Contact forces on a line: energy bounds for AABBC with masses 1 : 1 : 2

Particles on a continuous line, at zero total momentum, have H = Σpᵢ²/2mᵢ − Σgᵢⱼ δ(xᵢ − xⱼ), with ħ = 1, masses m_A = 1, m_B = 1 and m_C = 2, and couplings g_AA = 2, g_AB = 3, g_AC = 1, g_BB = 0 and g_BC = 3. Like particles are bosons. Bound the bottom E of the spectrum of AABBC, and test its stability.

Bounds given as decimals are rounded outwards (lower ones down, upper ones up), and decimal values of ε down. Percentages come from the printed numbers.

Pairs. If the kinetic energy is shared out as Σaᵢⱼpᵢⱼ², with pᵢⱼ conjugate to xᵢ − xⱼ, each attractive pair contributes at least −g²/4a. With μ the reduced mass, the naive a = 1/(8μ) drops the pairs' overall motion, and Hall and Post's a = (mᵢ + mⱼ)/(2μΣm) does not. Their optimized version also mixes spectators' momenta into each pᵢⱼ (particles are numbered alphabetically). Percentages are gaps to the best upper bound, relative to its size.
The attractive pairs AA, AB, AC and BC get a = (1/4, 1/4, 3/16, 3/16) and E ≥ −4 + 4 × (−9) + 2 × (−4/3) + 2 × (−12) = −200/3 (136%), or a = (1/3, 1/3, 3/8, 3/8) and E ≥ −3 + 4 × (−27/4) + 2 × (−2/3) + 2 × (−6) = −130/3 (54%). With p₁₂ = (p₁ − p₂)/2, p₁₃ = (p₁ − p₃)/2 − (3/112)p₂ + (5/112)p₄ − (3/56)p₅, p₁₅ = (p₁ − p₅)/2 − (4/51)p₂ − (11/102)(p₃ + p₄) and p₃₅ = (p₃ − p₅)/2 − (1/18)(p₁ + p₂) − (8/45)p₄, the shares can be a = (0.3476, 0.4946, 0.1543, 0.4490), rounded down, and E ≥ −34.34 (22%).

Orderings. Cut space into the orderings of the particles, and split each contact's g into shares y and y′ for the two orderings that meet there. In one ordering, give the particles numbers u that step up by y from left to right. Completing the squares |∂ᵢΨ + 2mᵢuᵢΨ|², with Σmu shifted to 0, absorbs those shares and leaves the energy ε = −2[Σmu² − (Σmu)²/Σm], so E ≥ min ε. One choice is y = g/2. Another is Barta's, 2mᵢuᵢ = −∂ᵢ ln ψ for ψ = exp(−Σκᵢⱼ|xᵢ − xⱼ|) with κ = μg, and then ε is ψ's local energy. Mirror images are counted together.
Here κ = 1 (AA), 3/2 (AB), 2/3 (AC), 0 (BB) and 2 (BC).
ordering | ε for y = g/2 | 2mu from ψ | its ε
AABBC | −77/3 | −14/3, −8/3, 1, 1, 16/3 | −203/9
AABCB | −128/3 | −14/3, −8/3, 1, 4/3, 5 | −251/9
AACBB | −41/3 | −14/3, −8/3, −8/3, 5, 5 | −371/9
ABABC | −60 | −14/3, −2, 1/3, 1, 16/3 | −185/9
ABACB | −123/4 | −14/3, −2, 1/3, 4/3, 5 | −233/9
ABBAC | −59/3 | −14/3, −2, −2, 10/3, 16/3 | −248/9
ABBCA | −209/12 | −14/3, −2, −2, 4, 14/3 | −268/9
ABCAB | −89/3 | −14/3, −2, 0, 5/3, 5 | −241/9
ABCBA | −45 | −14/3, −2, 0, 2, 14/3 | −232/9
ACABB | −35/3 | −14/3, −4, −4/3, 5, 5 | −367/9
ACBAB | −473/12 | −14/3, −4, 2, 5/3, 5 | −277/9
BAABC | −149/3 | −5, −5/3, 1/3, 1, 16/3 | −194/9
BAACB | −281/12 | −5, −5/3, 1/3, 4/3, 5 | −242/9
BABAC | −128/3 | −5, −5/3, −2, 10/3, 16/3 | −257/9
BACAB | −17 | −5, −5/3, 0, 5/3, 5 | −250/9
BBAAC | −59/3 | −5, −5, 4/3, 10/3, 16/3 | −347/9
Halving is limited by ABABC, where u = (0, 3/2, 3, 9/2, 6) and E ≥ −2[207/2 − 21²/6] = −60 (113%). Barta's choice is limited by AACBB, and gives E ≥ −371/9 (46%).

Best shares. Maximizing min ε, with y + y′ ≥ g at each contact, is a convex problem, whose solution is rounded here. The last column compares its multipliers with the orderings' probabilities in the best one-term trial state, each rounded so that they add up to 1.
ordering | y | ε | probability
AABBC | 1, 1.87, 0, 1.27 | −28.31 | 0.056 / 0.065
AABCB | 1, 1.53, 0.51, 1.73 | −28.35 | 0.078 / 0.077
AACBB | 1, 0.63, 2.49, 0 | −28.45 | 0.070 / 0.058
ABABC | 1.47, 1.13, 0.63, 1.07 | −28.40 | 0.059 / 0.070
ABACB | 1.25, 1.47, 0.27, 1.93 | −28.39 | 0.080 / 0.082
ABBAC | 1.65, 0, 2.37, −0.07 | −28.41 | 0.053 / 0.056
ABBCA | 1.6, 0, 1.91, 1.07 | −28.46 | 0.072 / 0.070
ABCAB | 1.17, 1.34, 0.73, 1.66 | −28.51 | 0.083 / 0.082
ABCBA | 1.34, 1.09, 1.09, 1.34 | −28.38 | 0.043 / 0.043
ACABB | 1.09, 0.37, 2.57, 0 | −28.35 | 0.061 / 0.050
ACBAB | 1.1, 1.66, 0.43, 1.4 | −28.47 | 0.071 / 0.067
BAABC | 1.53, 1, 0.86, 0.9 | −28.44 | 0.059 / 0.067
BAACB | 1.75, 1, 0.27, 2.1 | −28.42 | 0.076 / 0.079
BABAC | 1.35, 0.52, 2.14, −0.1 | −28.46 | 0.054 / 0.054
BACAB | 1.83, 0.73, 0.73, 1.83 | −28.35 | 0.038 / 0.039
BBAAC | 0, 2.48, 1, −0.09 | −28.39 | 0.047 / 0.041
So E ≥ −28.51, and with six decimals in y, E ≥ −28.41 (0.71%, 0.1 s).

Upper bounds. The state exp(−Σ c × gap between neighbours) is continuous if each rate c depends only on the two groups that the gap separates, and an ordering then has weight Π1/c, as does its mirror image.
Barta's ψ has c = 14/3 (A|ABBC), 5 (B|AABC), 16/3 (C|AABB), 22/3 (AA|BBC), 20/3 (AB|ABC), 26/3 (AC|ABB), 10 (BB|AAC) and 19/3 (BC|AAB), and the weighted mean of its ε gives E ≤ −27.90. Rates (4.7, 4.9, 5.8, 7.4, 6.9, 8.5, 9.2, 6.9) give −28.13, and a sum of six such terms gives −28.21 (9.5 s).

Result. The same method bounds the fragments, whose energies are the break-up thresholds. For the whole cluster, −28.41 ≤ E ≤ −28.21. The thresholds obey E(ABBC) ≥ −14.83, E(AABB) ≥ −14.46, E(AABC) ≥ −14.16 and E(AAB) + E(BC) ≥ −10.21, and the rest are no lower than the last, so AABBC is stable by at least 13.